Building a superpotential for a sum of two powers, one function at a time

In the continuum in three dimensions, H = −∇² + V(r) (ħ = 1, mass ½), with V(r) = r^(3/2) + 4r. Bound the lowest level E with ℓ = 0 and with ℓ = 1 by factorizing H. Errors are relative to the kinetic energy.

Bounds are rounded outwards (lower ones down, upper ones up). Errors come from the printed numbers, unless stated otherwise.

For ℓ = 0 and any φ(r), let A = d/dr − 1/r + φ. On reduced radial functions H = A†A + L, where L = V + φ′ + 2φ/r − φ², so E ≥ inf L (Barta), as A†A ≥ 0. If the solution of Au = 0 has a finite norm and energy, it gives the upper bound ⟨L⟩. Maximizing inf L is a convex problem. Of 33 candidate terms, each step adds the one that does best and can be rounded and proved in interval arithmetic, with near ties going to the shorter formula. A few of the others, picked by rank, are compared with it, using unrounded and uncertified optima. The tables give each step's bounds, L at a few radii, and the time to round and prove the lower bound. Errors are measured from the middle of the node count's interval.

1. Alone, r/√(1 + r²) leaves an error of 17%. Using r e^(−0.5r) instead would make it about the same, and using r/(4 + r²) instead would make it 1.1 times as large. With φ = 2.2r/√(1 + r²), L = 4r + r^(3/2) + 6.6/√(1 + r²) − 4.84r²/(1 + r²) − 2.2r²/(1 + r²)^(3/2) ≥ 6.45, tightest at r ≈ 0.94. Here u = r exp(−2.2√(1 + r²)).
2. Adding r^(3/4) removes 50% of the error. That gain would be 54% as large with r e^(−r²), under 1% with 1/r and under 1% with a constant. With φ = 0.9r/√(1 + r²) + r^(3/4), L = 2.75/r^(1/4) + 4r + 2.7/√(1 + r²) − 1.8r^(7/4)/√(1 + r²) − 0.81r²/(1 + r²) − 0.9r²/(1 + r²)^(3/2) ≥ 6.65, tightest at r ≈ 0.92. Here u = r exp(−4r^(7/4)/7 − 0.9√(1 + r²)).
3. Adding r/√(4 + r²) removes 90% of the error. That gain would be 94% as large with r/(1 + r²), under 1% with e^(−r) and under 1% with 1/r. The term r/√(1 + r²) drops out. With φ = r^(3/4) + 1.486r/√(4 + r²), L = 2.75/r^(1/4) + 4r + 4.458/√(4 + r²) − 2.972r^(7/4)/√(4 + r²) − 2.208196r²/(4 + r²) − 1.486r²/(4 + r²)^(3/2) ≥ 6.831, tightest at r ≈ 0.48 and 1.3.

A validated node count gives 6.851413 < E < 6.851414, with a kinetic energy near 2.43.
step | lower | error | upper | error | L(0.1) | L(0.48) | L(0.84) | L(1.3) | L(2) | time
1 | 6.45 | 17% | 6.936 | 3.5% | 6.93 | 6.92 | 6.48 | 6.82 | 9.12 | 30 ms
2 | 6.65 | 8.3% | 6.8592 | 0.32% | 7.93 | 6.91 | 6.66 | 6.83 | 7.84 | 40 ms
3 | 6.831 | 0.84% | 6.85157 | 0.0064% | 7.483 | 6.832 | 6.844 | 6.831 | 6.987 | 60 ms

Refitting without one term multiplies the final unrounded error by 39 (r^(3/4)) and 100 (r/√(4 + r²)).

For ℓ = 1, L = V + φ′ + 4φ/r − φ².

1. Alone, r e^(−0.2r) leaves an error of 5.8%. Using √r instead would make it 2.2 times as large, and using r/√(4 + r²) instead would make it 2.6 times as large. With φ = 1.97r e^(−0.2r), L = 4r + r^(3/2) + 9.85e^(−0.2r) − 0.394r e^(−0.2r) − 3.8809r²e^(−0.4r) ≥ 9.85, tightest at r ≈ 0 and 1.7.
2. Adding r/√(4 + r²) removes 94% of the error. That gain would be 77% as large with r^(3/4). With φ = 3.8r e^(−0.2r) − 3.477r/√(4 + r²), L = 4r + r^(3/2) + 19e^(−0.2r) − 0.76r e^(−0.2r) − 17.385/√(4 + r²) − 14.44r²e^(−0.4r) + 26.4252r²e^(−0.2r)/√(4 + r²) − 12.089529r²/(4 + r²) + 3.477r²/(4 + r²)^(3/2) ≥ 10.047, tightest at r ≈ 0.97 and 1.7.
3. Adding r/√(0.04 + r²) removes 21% of the error. That gain would be 93% as large with r e^(−0.25r²). With φ = 3.7r e^(−0.2r) − 3.28r/√(4 + r²) − 0.0087r/√(0.04 + r²), φ′ = 0.74(5 − r)e^(−0.2r) − 13.12/(4 + r²)^(3/2) − 0.0435/(1 + 25r²)^(3/2) and L ≥ 10.0496, tightest at r ≈ 0.89 and 1.7.

A validated node count gives 10.05923 < E < 10.05924, with a kinetic energy near 3.60.
step | lower | error | upper | error | L(0.4) | L(0.81) | L(1.2) | L(1.7) | L(3) | time
1 | 9.85 | 5.8% | u ∉ L² | – | 10.27 | 10.23 | 10.03 | 9.87 | 11.43 | 20 ms
2 | 10.047 | 0.34% | u ∉ L² | – | 10.133 | 10.052 | 10.051 | 10.049 | 10.906 | 70 ms
3 | 10.0496 | 0.27% | u ∉ L² | – | 10.0853 | 10.0503 | 10.0532 | 10.0499 | 10.951 | 0.2 s

At step 3 the dual optimum (uncertified), the lowest-energy distribution that these terms can't rule out, puts probabilities 0.003, 0.522 and 0.475 at r ≈ 0.0377, 0.860 and 1.69. Its ⟨r⟩ ≈ 1.25 and ⟨V⟩ ≈ 6.47 compare with the true 1.25 and 6.46.